Density-matrix conditions for 1,3,5-trivinylbenzene in the extended Hubbard model

The molecule is C₁₂H₁₂, with the SMILES C=Cc1cc(C=C)cc(C=C)c1. Its 12 carbons, numbered in that order, have one π orbital each, and the 12 bonds are 1–2–…–7, 8–9–10–11, 3–12, 5–8 and 9–12. The Hamiltonian is H = −t Σ hᵢⱼ + U Σ nᵢ↑nᵢ↓ + V Σ (nᵢ − 1)(nⱼ − 1), where hᵢⱼ = Σσ (c†ᵢσ cⱼσ + h.c.) hops along a bond. Here t = 1, U = 4 and V = 1 on the bonds, so energies are in units of t.

We bound E₀, the lowest energy of this finite lattice model with 12 π electrons and any spin, by minimizing ⟨H⟩ under conditions that every two-electron density matrix obeys. The dual solutions are verified in interval arithmetic.

Bounds are rounded outwards (lower ones down, upper ones up). Gaps, gains and their percentages come from the printed numbers.

The Hückel levels are ±2.288, ±1.618 (twice), ±0.874 and ±0.618 (twice), so 12 free electrons close a shell below a gap of 1.236. The best determinant found, which breaks spin symmetry with |n↑ − n↓| up to 0.78, gives E₀ ≤ −6.876 and a Lanczos vector of spin 0 over 853,776 determinants gives E₀ ≤ −8.266, a correlation energy of 1.390.

Averaged over spin rotations and the six permutations of the atoms that preserve H, the one- and two-electron density matrices have 988 distinct entries, which fix ⟨H⟩ and are tied by ⟨Σnᵢ⟩ = 12 and ⟨c†c(Σnᵢ − 12)⟩ = 0. Condition D asks for ⟨A†A⟩ ≥ 0 for every combination A of products cc, which gives blocks of 78 singlet and 66 triplet pairs. Alone, it lets all 66 electron pairs take the ground state of two electrons with the one-body terms divided by 11, after the products of charges are expanded. That energy is at least −0.8048 for a singlet and −0.7803 for a triplet, so E₀ ≥ 12 + 66×(−0.8048) = −41.1168. This puts 7.70 electrons in one orbital.

Q does the same for c†c†, and G for c†c less a constant, with 144 charge and 144 spin operators. T1 and T2 ask for ⟨A†A + AA†⟩ ≥ 0 with A made of ccc or of c†cc, in which three-electron terms cancel. Here their terms lie on at most two atoms or on one of the 15 connected triples. Symmetry splits the blocks further.

conditions | largest block | seconds | E₀ ≥ | gap/correlation energy
DQ | 46 | 4.0 | −12.428 | 299%
DG | 80 | 10 | −8.660 | 28%
DQG | 80 | 11 | −8.616 | 25%
DQG + T1 | 88 | 14 | −8.527 | 19%
DQG + T2 terms within a bond | 80 | 12 | −8.616 | 25%
DQG + T2 terms on any two atoms | 224 | 21 | −8.506 | 17%
DQG + T1 + T2 | 272 | 37 | −8.421 | 11%

The optima found violate the missing conditions by these lowest eigenvalues, for A with a unit vector of coefficients over distinct products of spin orbitals.

optimum | Q (singlet, triplet) | G (charge, spin) | T1 (spin ½, 3/2) | T2 (spin ½, 3/2)
D | −3.9, −3.9 | −20, −38 | −3.7, −2.2 | −21, −20
DQ | imposed | −2.1, −0.54 | −0.38, −0.30 | −1.9, −0.44
DG | −0.052, −0.015 | imposed | −0.024, −0.0041 | −0.029, −0.019
DQG | imposed | imposed | −0.012, −0.0045 | −0.019, −0.018
DQG + T1 | imposed | imposed | imposed | −0.017, −0.018

A most violated T2 operator at the DQG optimum has 28%, 68% and 4% of its weight on one, two and three atoms. Of the 0.195 that T1 and T2 gain together, T1 alone brings 46% and T2 within bonds 0%. Taking one block out of DQG lowers its unrounded bound by 3.731 for G's charge block, 0.323 for G's spin block, 0.035 for D's singlets, 0.035 for Q's singlets, 0.003 for D's triplets and 0.003 for Q's triplets. Some of the uncertified optimal moments compare with the symmetry-averaged trial state's as follows.

moment | DQ | DQG | all five | trial state
⟨n₁↑n₁↓⟩ | 0.052 | 0.098 | 0.100 | 0.102
⟨n₂↑n₂↓⟩ | 0.064 | 0.119 | 0.125 | 0.124
⟨n₃↑n₃↓⟩ | 0.071 | 0.141 | 0.156 | 0.159
⟨n₄↑n₄↓⟩ | 0.061 | 0.124 | 0.133 | 0.140
⟨h₁₂⟩ | 0.709 | 1.462 | 1.482 | 1.514
⟨h₂₃⟩ | 0.452 | 0.720 | 0.695 | 0.644
⟨h₃₄⟩ | 0.529 | 1.066 | 1.084 | 1.097
⟨S₁·S₂⟩ | −0.257 | −0.517 | −0.515 | −0.530
⟨S₂·S₃⟩ | −0.137 | −0.156 | −0.125 | −0.099
⟨S₃·S₄⟩ | −0.161 | −0.270 | −0.263 | −0.260
natural occupation 5 | 1.363 | 1.727 | 1.723 | 1.752
natural occupation 6 | 1.363 | 1.727 | 1.723 | 1.752
natural occupation 7 | 0.637 | 0.273 | 0.277 | 0.248
natural occupation 8 | 0.637 | 0.273 | 0.277 | 0.248

As the electron number N varies, the first three rungs give these lower bounds.

N | best determinant | trial spin | E₀ ≤ | DQ | DG | DQG | last gap/correlation energy
10 | −8.464 | 1 | −9.726 | −13.257 | −10.607 | −10.474 | 59%
11 | −7.757 | 1/2 | −9.144 | −13.196 | −9.990 | −9.881 | 53%
12 | −6.876 | 0 | −8.266 | −12.428 | −8.660 | −8.616 | 25%
13 | −3.757 | 1/2 | −5.144 | −9.196 | −6.264 | −5.881 | 53%
14 | −0.464 | 1 | −1.726 | −5.257 | −3.192 | −2.474 | 59%